Bose–Hubbard model on the anisotropic triangular lattice at fixed chemical potential: moment bootstrap

Each site of the infinite anisotropic triangular lattice (parallel chains, joined by zigzag bonds) holds any number of bosons, n = b†b. A site has 2 chain bonds and 4 zigzag bonds.
H = −Σ_chain (b_i†b_j + h.c.) − 3 Σ_zigzag (b_i†b_j + h.c.) + 30 Σ n_i(n_i − 1) − 22 Σ n_i.
Bound e, the lowest energy per site over all particle numbers.

Bounds and proved ranges are rounded outwards (lower ends down, upper ends up). Gaps come from the rounded bounds.

For a first lower bound, dropping (b_i − b_j)†(b_i − b_j) ≥ 0 from every bond leaves 30n(n − 1) − 36n on each site. For n = 0, 1, 2, … this convex function starts 0, −36, −12, 72, so e ≥ −36.

Trial states give the upper bounds −22.82 from a mean-field product with ⟨n⟩ = 0.99 and |⟨b⟩| = 0.62; −23.12 from a product of clusters of 4 sites. A pair gas starts from n = 1 everywhere, with energy −22. Exciting a bond to the normalized first-order correction to its two sites costs Δ = 60, with matrix element τ = 2 and 6 on chain and zigzag bonds. Let ψ be the square root of a distribution that excites disjoint bonds with weight y² each, y = 0.031 and 0.094. As ψ ≥ 0 and no off-diagonal element of H is positive, other hops can be dropped, and a bond that is excited with probability w adds at most w(Δ − 2τ/y). The monomer–dimer recursion gives w ≥ 0.0008956 and 0.008297. With 1 and 2 bonds per site that adds at most −1.18, so e ≤ −23.18.

The bootstrap works with the moments of a large periodic lattice's ground state, which stays a ground state when averaged over the space group, complex conjugation and the global phase. Let 1 be a neighbour of site 0 across a chain bond and 2 be a neighbour across a zigzag bond, and average over the choices. Then
e = −22⟨n⟩ + 30⟨b†²b²⟩ − 2⟨b₀†b₁⟩ − 12⟨b₀†b₂⟩.
Minimizing this under constraints that the ground state obeys gives a lower bound. For any operators O, the matrix ⟨O†O′⟩ is positive (positivity), and ⟨[H, O]⟩ = 0 (stationarity). As no O can lower the energy, the matrix G(O, O′) = ½⟨O†[H, O′] + O′†[H, O]⟩ is positive too (stability). For example,
G(b, b) = 22⟨n⟩ − 60⟨b†²b²⟩ + 2⟨b₀†b₁⟩ + 12⟨b₀†b₂⟩
G(b†, b†) = −22 + 98⟨n⟩ + 60⟨b†²b²⟩ − 2⟨b₀†b₁⟩ − 12⟨b₀†b₂⟩
G(n, n) = 2⟨b₀†b₁⟩ + 12⟨b₀†b₂⟩
G(b², b²) = −16⟨b†²b²⟩ − 120⟨b†³b³⟩ + 4⟨b₀†²b₀b₁⟩ + 24⟨b₀†²b₀b₂⟩
G(b†b², b†b²) = −38⟨b†²b²⟩ − 158⟨b†³b³⟩ − 60⟨b†⁴b⁴⟩ + 4⟨b₀†²b₀b₁⟩ + 24⟨b₀†²b₀b₂⟩ + 2⟨b₀†³b₀²b₁⟩ + 12⟨b₀†³b₀²b₂⟩
G(b†², b†²) = 32 + 784⟨n⟩ + 736⟨b†²b²⟩ + 120⟨b†³b³⟩ − 8⟨b₀†b₁⟩ − 48⟨b₀†b₂⟩ − 4⟨b₀†²b₀b₁⟩ − 24⟨b₀†²b₀b₂⟩
G(b, b†b²) = −38⟨b†²b²⟩ − 60⟨b†³b³⟩ + 2⟨b₀†²b₀b₁⟩ + 12⟨b₀†²b₀b₂⟩

The first rung is positivity for the operators 1, b₀², b₀³, and b, b† and n on site 0 and its 6 neighbours. Later rungs add stationarity and stability, which grow with the moments in use, and these groups of operators with their adjoints (not counting any that the first rung has):
hops (12 operators): b_i†b_j, n_j on bonds at site 0
far (24 operators): b within two steps
cubics (62 operators): b_i, n_i b_i, n_i b_j, b_i†b_j² on the hops' bonds
pairs (25 operators): b_i², b_i b_j there
quartics (37 operators): b_i†²b_i², b_i†²b_i b_j, n_i n_j there
integers: ⟨O†(n₀ − m)(n₀ − m − 1)O′⟩ is positive, for m = 0…3 and O of degree 2 or less
Each dual certificate is checked in interval arithmetic. Its residual is controlled by a priori bounds ⟨b†ᵏbᵏ⟩ ≤ 1.6, 0.97, 0.37, 0.22, … for k = 1, 2, …, which follow from G(bᵏ, bᵏ) ≥ 0.

Each row keeps the earlier constraints. Where there was a choice, the first column shows the gap that each candidate would leave, and the best was taken. Gaps to −23.18 are relative to the size of the best trial state's retained hopping energy, which is 2.23.
gap if added | added | moments | largest matrix | e ≥ | gap | seconds (other candidates excluded)
– | first rung | 15 | 8 | −36.31 | 589% | 0.03
– | stationarity and stability | 26 | 8 | −36.31 | 589% | 0.03
hops 115%, far 589%, cubics 114%, pairs 589%, quartics 449%, integers 575% | cubics | 140 | 38 | −25.72 | 114% | 0.1
hops 80%, far 108%, pairs 108%, quartics 80%, integers 82% | quartics | 304 | 45 | −24.96 | 80% | 0.3
hops 63%, far 75%, pairs 78%, integers 76% | hops | 1050 | 57 | −24.59 | 63% | 4
far 52%, pairs 62%, integers 62% | far | 1371 | 57 | −24.33 | 52% | 8
pairs 50%, integers 49% | integers | 1371 | 57 | −24.27 | 49% | 9
– | pairs | 1371 | 57 | −24.26 | 48% | 10
The last rung has 133 stationarity equations. Its gap is 102% without stability, 80%* without quartics, 66% without cubics, 61% without far, 60% without hops, 50% without integers, 49% without stationarity and 49% without pairs. An asterisk means that the solver stalled short of the optimum, and the entry is the best that was certified with those constraints or some of them.

Some optimal moments of the first and last rungs follow. They are uncertified, and quantities at an optimum use their unrounded values. Extremizing a moment on the last rung, with the energy held below the best trial state's, proves a range for it. A dash marks a first-rung moment that isn't in e, or a range that wasn't calculated.
moment | first rung | last rung | proved range
⟨n⟩ | 1.10 | 1.00 | 0.91 to 1.07
⟨b†²b²⟩ | 0.11 | 0.13 | 0.03 to 0.22
⟨b₀†b₁⟩ | 1.10 | 0.40 | 0.02 to 0.54
⟨b₀†b₂⟩ | 1.100 | 0.450 | –
⟨n₀n₁⟩ | – | 0.984 | –
⟨b†³b³⟩ | – | 0.004 | –
At the last optimum, G(b, b†b²)² ≤ G(b, b) G(b†b², b†b²) reads 1.67² ≤ 20.4 × 1.65. The bounds leave open whether the density is exactly 1. In all, −24.26 ≤ e ≤ −23.18. Fitted to the last rung's moments, the operator A ≈ b₀ + 4.79n₀b₀ − 0.27 Σ_chain b_j − 0.57 Σ_zigzag b_j + 0.11n₀ Σ_chain b_j + 0.068n₀ Σ_zigzag b_j − 0.23 Σ_chain n_j b_j − 0.38 Σ_zigzag n_j b_j has ⟨A†A⟩ = 0.012 before rounding, against 1.0 for its first term alone, so its square is a nearly tight constraint.

With stationarity, stability, cubics, quartics and hops added, at other chemical potentials:
coefficient of Σ n | e ≥ | trial state's e | ⟨n⟩
8 | −1.33 | −0.93 | 0.18 to 0.46
−7 | −10.66 | −9.47 | 0.63 to 0.99
−37 | −40.45 | −39.12 | 0.99 to 1.37
−52 | −60.51 | −58.69 | 1.25 to 1.69